Weighted clusters for the spin-3/2 Heisenberg model on the J₁–J₂ triangular lattice, J = (1, 1)

Spins 3/2 sit on the infinite J₁–J₂ triangular lattice. Its 2D cell has one site (A), and A(1,0) is A shifted by (1,0) cells. Each cell's six bonds form two symmetry classes:
class 1, J₁ = 1: A–A(1,0), A–A(0,1), A–A(1,−1) (first neighbours, making a connected net)
class 2, J₂ = 1: A–A(1,1), A–A(2,−1), A–A(1,−2) (second neighbours, making separate nets)
H = Σ J Sᵢ·Sⱼ counts each bond once, with ħ = 1. Bound the ground-state energy per site, e.

Bounds are rounded outwards (lower ones down, upper ones up), and a tiny safety margin can shift even round values. Unless stated otherwise, gaps and percentages come from the printed numbers.

Let c₁, c₂ be the means of ⟨S·S⟩ over each class. Then e = 3c₁ + 3c₂. Adding angular momenta shows 3c₁ + 3c₂ ≥ −15/2 on a tetrahedron (A, A(1,0), A(0,−1), A(−1,1)). Multiplying by 1 gives e ≥ −7.5000.

Any state bounds e from above. These repeat a unit along the given cell vectors, perhaps with commuting or disjoint gates on top, so that interval arithmetic can evaluate them on the infinite lattice.
optimized unit | repeated by | e ≤
two unentangled spins | (1,0) (1,−2) | −4.5 + 10⁻⁶
two spins with 12 commuting gates exp(−iθSᶻSᶻ), one a bond, in local axes | (1,0) (1,−2) | −4.9765
two 8-site clusters | (4,−4) (1,3) | −4.7800
one 8-site cluster joined by four 2-site gates | (3,−2) (1,2) | −4.8315

For Anderson's cluster bound, spread one cell's total couplings, 3 for c₁ and 3 for c₂, over the matching terms in a cluster, to make an operator W. Averaged over its symmetry copies, ⟨W⟩ = e in the ground state, so e ≥ λ for its lowest eigenvalue λ. The weights can be tuned, and other terms added with weights that cancel over equivalent places, since neither changes that average. These are five of 30 clusters tried with tuned weights, each the best trade-off of bound and simplicity in its size range, except IV, picked as a weaker contrast:
I, a tetrahedron: A, A(1,0), A(0,−1), A(−1,1)
II, A with four of its twelve neighbours: A, A(−1,0), A(0,−1), A(−1,1), A(1,0)
III, a tetrahedron with two of its 20 neighbours: A, A(1,0), A(0,1), A(1,1), A(2,−1), A(−1,2)
IV, a class-2 triangle with three of its 22 neighbours: A, A(1,1), A(−1,2), A(1,0), A(−1,1), A(0,2)
V, a tetrahedron with four of its 20 neighbours: A, A(1,0), A(0,1), A(1,1), A(2,0), A(1,−1), A(−1,1), A(0,2)

The table has certified lower bounds on e, with the number of free weights in brackets. The gap is from a row's best bound to the best trial state's energy, relative to that energy's magnitude, 4.9765.
cluster | sites | bonds by class | equal weights | tuned weights | added pair terms | added four-site terms | gap | seconds
I | 4 | 3+3 | −7.5001 | none free | none free | none free | 51% | <0.1
II | 5 | 6+3 | −8.0792 | −6.9655 (4) | −6.9467 (8) | −6.9256 (9) | 39% | 0.2
III | 6 | 7+5 | −7.9178 | −6.5146 (3) | −6.5005 (6) | −6.3964 (7) | 29% | 0.6
IV | 6 | 6+6 | −9.0001 | none free | none free | none free | 81% | <0.1
V | 8 | 13+7 | −8.1549 | −6.4486 (5) | −6.3543 (12) | not run | 28% | 13
On V, tuned weights close 54% of the gap from −8.1549 and added pair terms 3.0%. The 5 sites of II beat the 6 of IV by 2.0745.

Number the sites of V from 1 to 8. Each row's terms share its weight evenly.
for | terms | equal weight | mean in a ground state of that W | tuned weight
c₁ | 1–2, 1–3, 2–4, 3–4 | 12/13 | −0.254 | 0.5
c₁ | 1–6, 1–7, 4–5, 4–8 | 12/13 | −2.105 | 0.24
c₁ | 2–3 | 3/13 | 2.092 | 0.78
c₁ | 2–5, 2–6, 3–7, 3–8 | 12/13 | −1.152 | 1.48
c₂ | 1–4 | 3/7 | −2.948 | 0.01
c₂ | 2–7, 2–8, 3–5, 3–6 | 12/7 | −1.514 | 2.15
c₂ | 5–6, 7–8 | 6/7 | −1.792 | 0.84
Equal weights let c₁ be −2.105 on 1–6 but 2.092 on the equivalent 2–3. Tuning gives these two terms the weights 0.060 and 0.78, and both means become −0.795 in a mixture of the tuned W's lowest states. For total Sᶻ = 0, 1, 2, 3, 4, W's lowest levels are −6.4508, −6.4477, −6.4477, −6.4477, −6.4477, and no other sector goes below the least of them. With these rounded weights, interval Cholesky factorization proves W ≥ −6.4509, so e ≥ −6.4509. The table's −6.4486 comes from a separate certificate, with the weights tuned to seven decimals.

That optimum still tells apart operators that the lattice makes equivalent. Added terms equalize the sets (a), (b) and (c) in turn, each the best of up to four tried, using six of the seven further free weights.
set | added terms | mean just before its turn | weight
(a) | (S·S)² on 1–2, 1–3, 2–4, 3–4 | 5.130 | −0.001
(a) | (S·S)² on 1–6, 1–7, 4–5, 4–8 | 5.257 | −0.021
(a) | (S·S)² on 2–3 | 8.830 | 0.013
(a) | (S·S)² on 2–5, 2–6, 3–7, 3–8 | 5.305 | 0.009
(b) | S·S on 1–5, 1–8, 4–6, 4–7 | 1.861 | 0.157
(b) | S·S on 5–8, 6–7 | 1.541 | −0.157
(c) | (S·S)² on 1–4 | 7.028 | 0.003
(c) | (S·S)² on 2–7, 2–8, 3–5, 3–6 | 4.992 | −0.013
(c) | (S·S)² on 5–6, 7–8 | 5.738 | 0.01
The seven earlier weights are now 0.542, 0.217, 0.782, 1.459, 0.032, 2.1, 0.868. With this rounding, W ≥ −6.3573, so e ≥ −6.3573, a gain of 0.0936. With unrounded weights, the three steps bring 61.7%, 29.5% and 8.8% of the gain. The table's −6.3543 comes from a separate certificate, with all twelve free weights tuned to seven decimals.

The best lower bound is the table's entry for V with added pair terms, whose certificate isn't printed. So −6.3543 ≤ e ≤ −4.9765, which is 0.4765 to 1.8543 below the unentangled state's −4.5.
uncertified mean | optimum of cluster V | best trial state | difference × coefficient in e
c₁ | −0.7270 | −0.8058 | −0.2364
c₂ | −1.3911 | −0.8530 | 1.6143
The last column adds up to 1.3779, which differs from cluster V's gap of 1.3778 owing to rounding.

Retuning cluster III, without added terms, at other values of J₂ gives these bounds, beside its uncertified means:
J₂ | e ≥ | c₁ | c₂
0.25 | −4.2972 | −1.30 | −0.53
0.5 | −4.8869 | −1.16 | −0.93
0.75 | −5.6532 | −1.07 | −1.09
1.25 | −7.4288 | −0.93 | −1.23
1.5 | −8.3882 | −0.81 | −1.32
2 | −10.5417 | −0.55 | −1.48
Used as a trial state at another J₂, the original ground state has energy e + (3c₂)(J₂ − 1), which can't be below that row's bound. Since e ≤ −4.9765, J₂ = 2 gives c₂ ≥ (−10.5417 + 4.9765)/3 ≥ −1.856 and J₂ = 0.25 gives c₂ ≤ (−4.2972 + 4.9765)/(−2.25) ≤ −0.301.